Smearing bounds for an electron gas in three bands

Point charges Z fill space on a rigid background of charge density −3/(4πr_s³), with Coulomb forces, in Hartree units. We bound the ground-state energy per particle, ε, at r_s = 0.3, 0.8, 10 and 30.

Species | Fixed share | Z | Principal masses | Statistics
A | 0.1 | 1 | 1 | Fermi, eight flavours
B | 0.7 | 1 | 4, 4, 80 | Fermi, twelve flavours
C | 0.2 | 1 | 8 | Fermi, two flavours

Bounds are rounded outwards (lower ones down, upper ones up) unless marked ≈, and each species' trial energy is rounded up. Gaps come from the printed numbers.

Following Lieb and Narnhofer, smear each charge over a radius R, with a share Q(y) of it within yR. By Newton's theorem that lowers the repulsion, and with the self-energies Z²α/R added the electrostatic energy is positive. Here α = (1 + ∫₀¹Q²/y² dy)/2. The background costs ZβR²/(2r_s³) more, with β = ∫₀¹y² dQ. The best R = r_s∛(Zα/β) bounds the potential energy by −cZ^(5/3)/r_s, where c = (3/2)∛(α²β).

(a) The density ∝ (1 + 4y³)(1 − y)/y² has Q = (10/7)y − (5/7)y² + (10/7)y⁴ − (8/7)y⁵, so Q²/y² = 100/49 − (100/49)y + (25/49)y² + (200/49)y³ − (260/49)y⁴ + (80/49)y⁵ + (100/49)y⁶ − (160/49)y⁷ + (64/49)y⁸. Then 2α = 1 + 100/49 − 50/49 + 25/147 + 50/49 − 52/49 + 40/147 + 100/343 − 20/49 + 64/441 = 7564/3087, and β = 10/21 − 5/14 + 20/21 − 40/49 = 25/98. So ∛(α/β) = 1.687 and c ≤ 1.0893.

(b) The density ∝ y³(1 + 2y³)(1 − y) has Q = (105/29)y⁶ − (90/29)y⁷ + (140/29)y⁹ − (126/29)y¹⁰, so Q²/y² = (11025/841)y¹⁰ − (18900/841)y¹¹ + (8100/841)y¹² + (29400/841)y¹³ − (51660/841)y¹⁴ + (22680/841)y¹⁵ + (19600/841)y¹⁶ − (35280/841)y¹⁷ + (15876/841)y¹⁸. Then 2α = 1 + 11025/9251 − 1575/841 + 8100/10933 + 2100/841 − 3444/841 + 2835/1682 + 19600/14297 − 1960/841 + 15876/15979 = 91765513/77689898, and β = 315/116 − 70/29 + 1260/319 − 105/29 = 805/1276. So ∛(α/β) = 0.9782 and c ≤ 0.9056.

(c) The density ∝ (1 + 3y²)(1 − y³)/y has Q = (70/87)y² + (35/29)y⁴ − (28/87)y⁵ − (20/29)y⁷, so Q²/y² = (4900/7569)y² + (4900/2523)y⁴ − (3920/7569)y⁵ + (1225/841)y⁶ − (4760/2523)y⁷ + (784/7569)y⁸ − (1400/841)y⁹ + (1120/2523)y¹⁰ + (400/841)y¹². Then 2α = 1 + 4900/22707 + 980/2523 − 1960/22707 + 175/841 − 595/2523 + 784/68121 − 140/841 + 1120/27753 + 400/10933 = 13756085/9741303, and β = 35/87 + 70/87 − 20/87 − 140/261 = 115/261. So ∛(α/β) = 1.170 and c ≤ 0.9051.

The uniform ball has α = β = 3/5 and c = 9/10, the best of these. Ideal Fermi seas, with the masses' geometric mean, bound the kinetic energy by (0.1 × 0.094472 + 0.7 × 0.024298 + 0.2 × 0.047236)/r_s² ≈ 0.035903/r_s². From above, fermions take the best of a Fermi sea, a polarized one and a polarized determinant of Gaussians on a bcc lattice. The species are either mixed but independent, or apart in neutral domains, and the table has each one's energy per particle.

r_s | 0.3 | 0.8 | 10 | 30
ε ≥, (a) | −3.233 | −1.306 | −0.10858 | −0.03628
ε ≥, (b) | −2.620 | −1.076 | −0.09021 | −0.03015
ε ≥, (c) | −2.619 | −1.076 | −0.09016 | −0.03014
ε ≥, uniform balls | −2.602 | −1.069 | −0.08965 | −0.02997
A mixed | 0.604 (sea) | −0.019 (sea) | −0.02663 (crystal) | −0.01097 (crystal)
B mixed | −0.355 (sea) | −0.337 (polarized) | −0.06314 (crystal) | −0.02335 (crystal)
C mixed | −0.368 (sea) | −0.326 (crystal) | −0.04489 (crystal) | −0.01601 (crystal)
ε ≤, mixed | −0.261 | −0.303 | −0.05583 | −0.02064
A apart | 3.911 (sea) | 0.325 (sea) | −0.04255 (crystal) | −0.02074 (crystal)
B apart | −0.361 (sea) | −0.352 (polarized) | −0.06996 (crystal) | −0.02608 (crystal)
C apart | 0.008 (sea) | −0.378 (polarized) | −0.07279 (crystal) | −0.02663 (crystal)
ε ≤, apart | 0.140 | −0.289 | −0.06778 | −0.02565
best gap/(0.9/r_s) | 78% | 68% | 24% | 14%